Klein–Gordon levels of a spinless particle in a Coulomb potential with a Gaussian well, from both sides

In the continuum in two dimensions (ħ = c = 1, unit mass), (E − V)²ψ = (1 − ∇²)ψ with V = −0.35/r − 0.3e^(−0.05r²). The less singular solution is taken at r = 0. Bound the lowest positive E for |m| = 1, |m| = 2 and |m| = 3. Errors are relative to the binding energy 1 − E.

Bounds are rounded outwards (lower ones down, upper ones up). Errors come from the printed numbers.

In each sector, and for any φ(r), completing a square gives 1 − ∇² ≥ M = 1 + φ′ + (2|m| + 1)φ/r − φ². A solution needs (E − V)² ≥ M somewhere, and V ≤ 0, so E ≥ inf L with L = V + √M. From above, a trial energy E < 1 is at or above the level once ⟨(E − V)²⟩ ≥ 1 + ⟨p²⟩ in some state, so any reduced radial function u gives E ≤ ⟨V⟩ + √(1 + ⟨p²⟩ − ⟨V²⟩ + ⟨V⟩²). From a simple start, and with coefficients from convex optimization, each step adds the term that does best and can be rounded and proved in interval arithmetic, with near ties going to the shorter formula. A few of the others, picked by rank, are compared with it, using unrounded and uncertified optima. The tables give L at a few radii, the lower bound's error, and the time to round and prove it. Errors are measured from the middle of a validated node count's interval.

Take |m| = 1.
1. With φ = 0.07/r + 0.55, M = 0.1351/r² + 1.573/r + 0.6975 and L ≥ 0.801, tightest at r ≈ 2.6.
2. Adding r/(25 + r²) removes 75% of the error. That gain would be 99% as large with r e^(−0.2r) and 26% with 1/(2 + r). With φ = 0.15/r + 0.13 + 4.4r/(25 + r²), M = 0.2775/r² + 0.351/r + 0.9831 + 16.28/(25 + r²) − 1.144r/(25 + r²) − 28.16r²/(25 + r²)² and L ≥ 0.8267, tightest at r ≈ 3.4.
3. Adding r e^(−0.5r) removes 82% of the error. That gain would be 96% as large with r/(100 + r²) and 26% with r/(1 + r). With φ = 0.064/r + 0.38 + 3.44r/(25 + r²) − 0.188r e^(−0.5r), M = 0.123904/r² + 1.09136/r + 0.8556 − 0.727936e^(−0.5r) + 0.23688r e^(−0.5r) + 13.31968/(25 + r²) − 2.6144r/(25 + r²) − 0.035344r²e^(−r) + 1.29344r²e^(−0.5r)/(25 + r²) − 18.7136r²/(25 + r²)² and L ≥ 0.8338, tightest at r ≈ 1.6 and 4.0.
4. Adding r e^(−0.2r) removes 86% of the error. That gain would be 90% as large with r/(4 + r²) and 33% with r/(2 + r). With φ = 0.0633/r + 0.286 − 1.3r/(25 + r²) − 0.1809r e^(−0.5r) + 0.30587r e^(−0.2r), φ′ + 3φ/r = 0.1266/r² + 0.858/r − 2.6(50 + r²)/(25 + r²)² + 0.09045(r − 8)e^(−0.5r) + 0.061174(20 − r)e^(−0.2r) and L ≥ 0.83514, tightest at r ≈ 1.1, 3.0 and 5.0.
A node count gives 0.835366 < E < 0.835367.
step | L(0.7) | L(1.7) | L(2.9) | L(4.6) | L(7) | error | time
1 | 1.002 | 0.827 | 0.803 | 0.842 | 0.886 | 21% | 40 ms
2 | 0.8311 | 0.8364 | 0.8281 | 0.8354 | 0.8721 | 5.3% | 0.1 s
3 | 0.8556 | 0.8340 | 0.8346 | 0.8342 | 0.8361 | 0.95% | 0.2 s
4 | 0.83565 | 0.83526 | 0.83515 | 0.83516 | 0.83709 | 0.14% | 0.3 s
u = r^(3/2) e^(−0.58r) has ⟨p²⟩ = 0.3364, ⟨V⟩ ≈ −0.30711 and ⟨V²⟩ ≈ 0.12021, so the root is about 1.14477 and E ≤ 0.8377 (1.4%). u = r^(3/2) e^(−0.661√(r² + 2.25)) has ⟨p²⟩ ≈ 0.333364, ⟨V⟩ ≈ −0.309674 and ⟨V²⟩ ≈ 0.117161, so the root is about 1.145470 and E ≤ 0.83580 (0.26%). The Schrödinger level, near 0.8545 with its rest mass, is too high by about 12%.

Take |m| = 2.
1. With φ = 0.7/r + 0.36, M = 2.31/r² + 1.296/r + 0.8704 and L ≥ 0.9327, tightest at r ≈ 3.6 and ∞.
2. Adding r e^(−0.2r) removes 86% of the error. That gain would be 99.9% as large with r/(25 + r²). With φ = 0.04/r + 0.12 + 0.23r e^(−0.2r), M = 0.1584/r² + 0.5904/r + 0.9856 + 1.3616e^(−0.2r) − 0.1012r e^(−0.2r) − 0.0529r²e^(−0.4r) and L ≥ 0.9601, tightest at r ≈ 4.8.
3. Adding e^(−0.05r) removes 72% of the error. That gain would be 99.5% as large with r/(4 + r²). With φ = 0.4/r + 0.22 + 0.349r e^(−0.2r) − 0.5317e^(−0.05r), M = 1.44/r² + 0.924/r + 0.9516 − 2.23314e^(−0.05r)/r + 0.260533e^(−0.05r) − 0.28270489e^(−0.1r) + 1.8148e^(−0.2r) − 0.22336r e^(−0.2r) + 0.3711266r e^(−0.25r) − 0.121801r²e^(−0.4r) and L ≥ 0.9634, tightest at r ≈ 1.9, 4.0 and 8.9.
A node count gives 0.964701 < E < 0.964702.
step | L(2) | L(3.4) | L(5.4) | L(8.6) | L(20) | error | time
1 | 1.0271 | 0.9335 | 0.9561 | 0.9777 | 0.9525 | 91% | 40 ms
2 | 0.9944 | 0.9663 | 0.9605 | 0.9613 | 0.9806 | 13% | 0.1 s
3 | 0.9635 | 0.9637 | 0.9641 | 0.9635 | 0.9840 | 3.7% | 0.2 s
u = r^(5/2) e^(−0.5r) has ⟨p²⟩ = 1/4 = 0.25, ⟨V⟩ ≈ −0.147985 and ⟨V²⟩ ≈ 0.032271, so the root is about 1.113386 and E ≤ 0.96541 (2.0%). u = r^(5/2) e^(−0.52√(r² + 1.44)) has ⟨p²⟩ ≈ 0.253624, ⟨V⟩ ≈ −0.149941 and ⟨V²⟩ ≈ 0.032490, so the root is about 1.115175 and E ≤ 0.96524 (1.5%).

Take |m| = 3.
1. With φ = 1.6/r + 0.063, M = 7.04/r² + 0.2394/r + 0.996031 and L ≥ 0.99423, tightest at r ≈ 30.
2. Adding e^(−0.2r) removes 79% of the error. That gain would be 99.6% as large with r e^(−0.5r). With φ = 0.2/r + 0.1004 + 0.62e^(−0.2r), M = 1.16/r² + 0.66264/r + 0.98991984 + 4.092e^(−0.2r)/r − 0.248496e^(−0.2r) − 0.3844e^(−0.4r) and L ≥ 0.9948, tightest at r ≈ 25 and 60.
3. Adding r e^(−0.5r) removes 81% of the error. That gain would be 33% as large with r/√(400 + r²). With φ = 0.1/r + 0.09966 + 0.18e^(−0.2r) + 0.75r e^(−0.5r), M = 0.59/r² + 0.677688/r + 0.9900678844 + 1.224e^(−0.2r)/r − 0.0718776e^(−0.2r) − 0.0324e^(−0.4r) + 5.85e^(−0.5r) − 0.52449r e^(−0.5r) − 0.27r e^(−0.7r) − 0.5625r²e^(−r) and L ≥ 0.994924, tightest at r ≈ 19 and 45.
A node count gives 0.99495265 < E < 0.99495266.
step | L(10) | L(25) | L(38) | L(54) | L(80) | error | time
1 | 1.00719 | 0.99440 | 0.99439 | 0.99496 | 0.99569 | 14% | 50 ms
2 | 1.00341 | 0.99481 | 0.99483 | 0.99481 | 0.99482 | 3.0% | 0.1 s
3 | 0.996924 | 0.994928 | 0.994926 | 0.994927 | 0.994940 | 0.57% | 0.2 s
u = r^(7/2) e^(−0.1r) has ⟨p²⟩ = 0.01, ⟨V⟩ ≈ −0.0100142 and ⟨V²⟩ ≈ 0.0001185, so the root is about 1.0049785 and E ≤ 0.994965 (0.24%). u = r^3.28 e^(−0.0956r) has ⟨p²⟩ ≈ 0.01041388, ⟨V⟩ ≈ −0.01022302 and ⟨V²⟩ ≈ 0.00012571, so the root is about 1.00518291 and E ≤ 0.9949599 (0.14%).

Without the node counts, the best bounds above put the steps from one of these levels to the next between 0.1276 and 0.1301, and between 0.0296 and 0.0316.